Bounds on the magnetization curve of the spin-1/2 Heisenberg antiferromagnet on a six-coordinated trigonal net, J = (1/3, 1, 1/4)

Spins 1/2 sit on an infinite six-coordinated trigonal net. Its 3D cell has six sites (A1 to A6), and A2(0,1,0) is A2 shifted by (0,1,0) cells. Each cell's 18 bonds form three symmetry classes:
class 1, J₁ = 1/3: A1–A2, A1–A2(0,1,0), A3–A4, A3–A4(1,0,0), A5–A6(0,1,0), A5–A6(0,1,−1) (making chains)
class 2, J₂ = 1: A1–A5, A1–A5(1,0,0), A2–A3, A2–A3(0,0,−1), A4–A6, A4–A6(0,1,0) (making chains)
class 3, J₃ = 1/4: A1–A2(1,0,0), A1–A2(0,1,−1), A3–A4(0,0,1), A3–A4(1,−1,0), A5–A6, A5–A6(1,1,−1) (making chains)
H = Σ J Sᵢ·Sⱼ − h Σ Sᶻᵢ counts each bond once, with ħ = 1. Bound the ground-state energy per site e at every h ≥ 0, and the field h* at which all spins become polarized.

Decimal bounds and ranges are rounded outwards (lower ends down, upper ends up). Gaps and the trial energy's size come from the rounded bounds.

Let c₁, c₂, c₃ be the mean of ⟨S·S⟩ over each class, and m that of ⟨Sᶻ⟩. Then e = (1/3)c₁ + c₂ + (1/4)c₃ − hm. A piece with total spin T has Tᶻ ≤ T, so any rising line under its levels, plotted against T, is an operator inequality in Tᶻ. Averaged over the piece's symmetry copies, it holds for these means in any state. S₁, S₂, … are a piece's spins as listed, and a sum of spins shares its letter with its quantum number.

The bond A1–A2 has levels −3/4, 1/4 at T = 0, 1, so c₁ ≥ max[−3/4, 2m − 3/4].
The bond A1–A5 likewise gives c₂ ≥ max[−3/4, 2m − 3/4].
The bond A1–A2(1,0,0) likewise gives c₃ ≥ max[−3/4, 2m − 3/4].
(a) On the six-arm star {A1, A2, A5, A2(1,0,0), A2(0,1,0), A5(1,0,0), A2(0,1,−1)}, K = S₂+…+S₇ and T = S₁+K give S₁·K = (1/2)T(T+1) − (1/2)K(K+1) − 3/8. Its lowest level for each T is −1, −3/2, −2, 3/2 at T = 1/2, 3/2, 5/2, 7/2, and Tᶻ averages to 7m. So
  2c₁ + 2c₂ + 2c₃ ≥ max[−2, (49/2)m − 43/4].
(b) On the three-arm star {A1, A2, A5, A5(1,0,0)}, K = S₂+S₃+S₄ and T = S₁+K give S₁·K = (1/2)T(T+1) − (1/2)K(K+1) − 3/8. Its lowest level for each T is −3/4, −5/4, 3/4 at T = 0, 1, 2, and Tᶻ averages to 4m. So
  c₁ + 2c₂ ≥ max[−5/4, 8m − 13/4].
(c) The three-arm star {A1, A5, A2(1,0,0), A5(1,0,0)} has the levels of (b), and Tᶻ averages to 4m. So
  2c₂ + c₃ ≥ max[−5/4, 8m − 13/4].

Minimizing e under these, with c₁ ≤ 1/4, c₂ ≤ 1/4, c₃ ≤ 1/4 and |m| ≤ 1/2, gives a broken line:
h | optimal c₁, c₂, c₃ | optimal m | e ≥
0 to 7/6 | −1/4, −1/2, −1/4 | 1/8 | −31/48 − (1/8)h
7/6 to 5/3 | −5/12, −5/12, −1/6 | 1/6 | −43/72 − (1/6)h
5/3 to 19/6 | −1/3, −1/3, −1/3 | 5/24 | −19/36 − (5/24)h
above 19/6 | 1/4, 1/4, 1/4 | 1/2 | 19/48 − (1/2)h
As e is concave in h, and its slope is at least −1/2, only the corners need proof, each by a positive combination of the inequalities:
  h = 0: e = (1/18)(c₁ + c₂ + c₃) + (5/18)(c₁ + 2c₂) + (7/36)(2c₂ + c₃) ≥ −1/18 − 25/72 − 35/144 = −31/48
  h = 7/6: e = (7/12)(c₂ − 2m) + (1/4)(c₁ + c₂ + c₃) + (1/12)(c₁ + 2c₂) ≥ −7/16 − 1/4 − 5/48 = −19/24
  h = 5/3: e = (1/12)(c₁ − 2m) + (3/4)(c₂ − 2m) + (1/4)(c₁ + c₂ + c₃) ≥ −1/16 − 9/16 − 1/4 = −7/8
  h = 19/6: e = (1/3)(c₁ − 2m) + (c₂ − 2m) + (1/4)(c₃ − 2m) ≥ −1/4 − 3/4 − 3/16 = −19/16

Trial states give upper bounds. In the cone state the spins have azimuth 0° at A1, 180° at A2, 0° at A3, 180° at A4, 180° at A5, 0° at A6 in every cell, and one polar angle θ. So e ≤ −(19/48) sin²θ + (19/48) cos²θ − (1/2)h cos θ, which is least at cos θ = (6/19)h, up to 1.
State 1 has A1, A3 and A6 down and the rest up: c₁ = −1/4, c₂ = −1/4, c₃ = −1/4 and m = 0, so e ≤ −19/48.
State 2 has all spins up: c₁ = 1/4, c₂ = 1/4, c₃ = 1/4 and m = 1/2, so e ≤ 19/48 − (1/2)h.

The pieces are added one at a time below. Gaps are relative to 0.395, the size of the trial energy at h = 0. The last column is what the inequalities allow once e is at most the trial energy, before that is rounded.
h | e ≥ from bonds | with (a) | with (b) | with (c) | e ≤ | gap | m over its saturated value
0 | −1.188 | −0.855 | −0.792 | −0.646 | −0.395 (state 1) | 64% | ≤ 0.50
0.5 | −1.188 | −0.855 | −0.792 | −0.709 | −0.415 (cone) | 74% | ≤ 0.58
1 | −1.188 | −0.855 | −0.792 | −0.771 | −0.474 (cone) | 75% | ≤ 0.66
1.5 | −1.188 | −0.865 | −0.848 | −0.848 | −0.573 (cone) | 70% | ≤ 0.74
2 | −1.188 | −0.945 | −0.945 | −0.945 | −0.711 (cone) | 59% | 0.06 to 0.82
2.5 | −1.188 | −1.049 | −1.049 | −1.049 | −0.889 (cone) | 41% | 0.19 to 0.90
3 | −1.188 | −1.153 | −1.153 | −1.153 | −1.106 (cone) | 12% | 0.34 to 0.98

Above h = 19/6 the lower bound equals the polarized state's energy, so h* ≤ 19/6 < 3.167. The cone is lower than that state up to h = 19/6. So h* = 19/6 exactly.